A spin-2 Bose gas with collision energies 0, 1, 5: bounds for all particle numbers

N bosons of spin f = 2 share one spatial mode, so each has 5 states. With n_F the number of pairs of total spin F = 0, 2, 4,
H = n₂ + 5 n₄.
Bound the ground-state energy E_N for every N, and the energy per pair e = lim 2E_N/N².

After allowing for any numerical error, bounds are rounded outwards (lower ones down, upper ones up).

The energy per pair is linear in the fractions x_F of pairs with each F, and any condensate bounds it from above. In one Zeeman state the x_F are squared Clebsch–Gordan coefficients, and the energies are about 5 for |2⟩, 3.286 for |1⟩ and 2.857 for |0⟩. The lowest has x = (1/5, 2/7, 18/35). Among all superpositions of two Zeeman states, the following have the two lowest interior minima. The state √p |2⟩ + √(1 − p) |−1⟩ has 5 p² + (23/7) (1 − p)² + (22/7) p(1 − p), which is 19/7 ≤ 2.715 at p = 1/3. The state √p |2⟩ + √(1 − p) |0⟩ has 5 p² + (20/7) (1 − p)² + (38/7) p(1 − p), which is 339/119 ≤ 2.849 at p = 1/17. A search over all 5 amplitudes finds nothing below the best of these, so e ≤ 2.715, with x ≈ (0, 0.571, 0.429).

For k = 1, …, 4, the rank-k multipole's square, N + 2 Σ R_k(F) n_F with the 6j symbol R_k(F) = 5{2 2 F; 2 2 k}, isn't negative. So G_k = Σ R_k(F) x_F ≥ −1/(N − 1), which tends to 0. Minimizing over the x_F under such conditions bounds e from below. Start from e ≥ 0 at x₀ = 1, and each time impose the violated one that gains most.
1. G₁ = (−6 x₀ − 3 x₂ + 4 x₄)/6 is −1 there. Imposing G₁ ≥ 0 gives e ≥ 2.714, at x₂ = 4/7 and x₄ = 3/7. In its place, G₃ (which was −1.0) would give 0.636.
All 4 now hold. As Σ x_F = 1,
x₂ + 5 x₄ = 19/7 + (24/7) G₁ + (5/7) x₀,
so for every N, (19/7) N(N − 1) − (24/7) N ≤ 2E_N ≤ (19/7) N(N − 1).

The two sides meet: e = 19/7, against a mean of 10/3 over all pair states. So the condensate √(1/3) |2⟩ + √(2/3) |−1⟩ is a global minimum, and any other also has G₁ = x₀ = 0. Unrounded, the best condensate has G₁ = 0, G₂ = 0, G₃ ≈ 0.36, G₄ ≈ 0.17.

At finite N, the bounds on E_N are:
N | ≥ (same certificate) | ≥ (linear program at this N) | ≤ (diagonalization) | ≤ (condensate)
9 | 82.2 | 82.2 | 82.3 | 97.8
12 | 158.5 | 158.5 | 158.6 | 179.2
16 | 298.2 | 298.2 | 300.1 | 325.8
24 | 708.0 | 708.0 | 708.1 | 749.2
40 | 2048.5 | 2048.5 | 2050.3 | 2117.2